3 + 3 + 4 unequal charges on the sphere S² with the long-range repulsion −r

10 classical particles lie on the unit sphere in ℝ³: 3 of kind A with charge q = 1, 3 of kind B with charge q = 3 and 4 of kind C with charge q = 4. A pair at chord distance r has the energy qq′ times −r. Enclose the lowest total energy E₀.

Bounds are rounded outwards (lower ones down, upper ones up). Unless stated otherwise, gaps come from the printed bounds.

With t = x·y = 1 − r²/2, two unit charges have f(t) = −(2 − 2t)^(1/2). The zonal polynomials of S² are P₁ = t, P₂ = (3t² − 1)/2, P₃ = (5t³ − 3t)/2, P₄ = (35t⁴ − 30t² + 3)/8, … By the addition theorem, Σ_ij z_i z_j P_k(t_ij) ≥ 0 for any weights z.

First take z = q. Then any h = Σ c_k P_k ≤ f with c₁, c₂, … ≥ 0 gives E₀ ≥ [784c₀ − 94h(1)]/2, as Σq = 28 and Σq² = 94. That is the Delsarte–Yudin problem for M = 392/47 ≈ 8.34 equal particles. If their low multipoles vanished, a particle's partners would have Σ t^j = M⟨t^j⟩ − 1, with the uniform average ⟨t^j⟩, that is −1, 1.7801, −1, 0.6681, … The best h of degree m touches f at the nodes t of their Gauss or Radau rule, with weights w, and proves 47 Σ w f. The table uses the unrounded t and w.
m | t (w) | f(t) | lower bound
1 | −0.136 (7.34) | −1.507 | −520.1
2 | −1 (1.69), 0.123 (5.65) | −2.000, −1.324 | −510.72
3 | −0.713 (2.95), 0.252 (4.39) | −1.851, −1.223 | −509.113

A single h touches f at the same t for all pairs, whatever their charges. Instead give pairs of the kinds a and b their own h_ab = c_ab + Σ G_k[a, b] P_k ≤ f. If the matrices G_k are positive semidefinite, each multipole term T_k = ½ Σ_ij q_i q_j G_k[a_i, a_j] P_k(t_ij) is nonnegative, and E is a constant plus Σ_pairs qq′(f − h_ab) + Σ T_k. A certificate of degree 3, checked in interval arithmetic, is
h_AA = −1.35076 + 0.7862 P₁ + 0.1622 P₂ + 0.0653 P₃
h_AB = −1.34815 + 0.7698 P₁ + 0.1449 P₂ + 0.0427 P₃
h_AC = −1.35004 + 0.7603 P₁ + 0.1342 P₂ + 0.0333 P₃
h_BB = −1.35166 + 0.7544 P₁ + 0.1295 P₂ + 0.028 P₃
h_BC = −1.35506 + 0.7447 P₁ + 0.1199 P₂ + 0.0218 P₃
h_CC = −1.35891 + 0.7354 P₁ + 0.1111 P₂ + 0.017 P₃
The G_k pass an exact positivity test, with determinants 2.3×10⁻⁸, 5.6×10⁻¹⁰, 5.4×10⁻¹¹. The constant is qq′c_ab for each pair, less ½q² Σ_k G_k[a, a] for each particle:
E₀ ≥ 3 × (−1.35076) + 27 × (−1.34815) + 48 × (−1.35004) + 27 × (−1.35166) + 144 × (−1.35506) + 96 × (−1.35891) − 1.5 × 1.0137 − 13.5 × 0.9119 − 32 × 0.8635 = −508.79627.

Semidefinite programs give the best certificates. The middle columns are the dual optimum's nearest shell with at least 0.05 partners, as t (partners), and are uncertified.
degree | A around A | A around B | A around C | B around B | B around C | C around C | lower bound | seconds
1 | 0.058 (2) | −0.018 (3) | −0.064 (3) | −0.1 (2) | −0.15 (3) | −0.202 (3) | −519.9 | 0.07
2 | 0.417 (2) | 0.303 (2.64) | 0.231 (1.94) | 0.175 (1.6) | 0.096 (2.2) | 0.013 (2.57) | −510.49 | 0.1
3 | 0.674 (2) | 0.512 (2.21) | 0.39 (0.98) | 0.326 (0.55) | 0.199 (2.13) | 0.083 (2.12) | −508.777 | 0.1
4 | 0.775 (1.35) | 0.534 (1.47) | 0.402 (1.51) | 0.318 (1.6) | 0.199 (1.61) | 0.08 (2.38) | −508.7058 | 0.2
5 | 0.809 (1.11) | 0.511 (2.18) | 0.436 (1.02) | 0.295 (1.05) | 0.197 (1.81) | 0.092 (2.32) | −508.6872 | 0.2
9 | 0.824 (1.14) | 0.531 (1.66) | 0.43 (1.18) | 0.328 (1.56) | 0.202 (1.49) | 0.097 (2.45) | −508.6535 | 0.5
16 | 0.825 (1.15) | 0.53 (1.64) | 0.428 (1.19) | 0.328 (1.58) | 0.202 (1.49) | 0.097 (2.45) | −508.6535 | 0.8

The best of 800 numerical descents (point group Cs) has its nearest pairs in these ranges (up to four in a row).
pairs | t (partners) | energy of all such pairs
A around A | −0.12 (1.33), −0.29 (0.67) | −4.59224
A around B | 0.63 (0.67), 0.55 (1), 0.43 (0.67), −0.71 (0.67) | −31.22223
A around C | 0.51 (0.5), 0.44 (0.25), 0.37 (0.5), −0.58 to −0.61 (1) | −71.89310
B around B | 0.33 (1.33), −0.39 (0.67) | −35.74453
B around C | 0.24 to 0.21 (1.25), −0.35 (0.5), −0.51 (0.25), −0.68 (0.5) | −226.46016
C around C | 0.11 to 0.09 (2.5), −0.96 (0.5) | −138.69615
So −508.6535 ≤ E₀ ≤ −508.6084. Relative to the correlation energy (the 48.61 saved over random positions), the gap is 1.0% with a single h of degree 3, and with matrices 23% at degree 1, 3.9% at 2, 0.35% at 3, 0.20% at 4, 0.16% at 5, 0.093% at 9 and 0.093% at 16.

From unrounded values, the last gap comes from T₇ (19%), T₆ (16%), f − h on BC pairs (16%), f − h on AB pairs (14%) and other terms, each no larger (35% in all). In the degree-16 certificate, the top eigenvectors of G₁, G₂, …, times the charges, weight a C 3.85, 3.16, 1.91, 0.39 times as much as an A, against the charge ratio 4.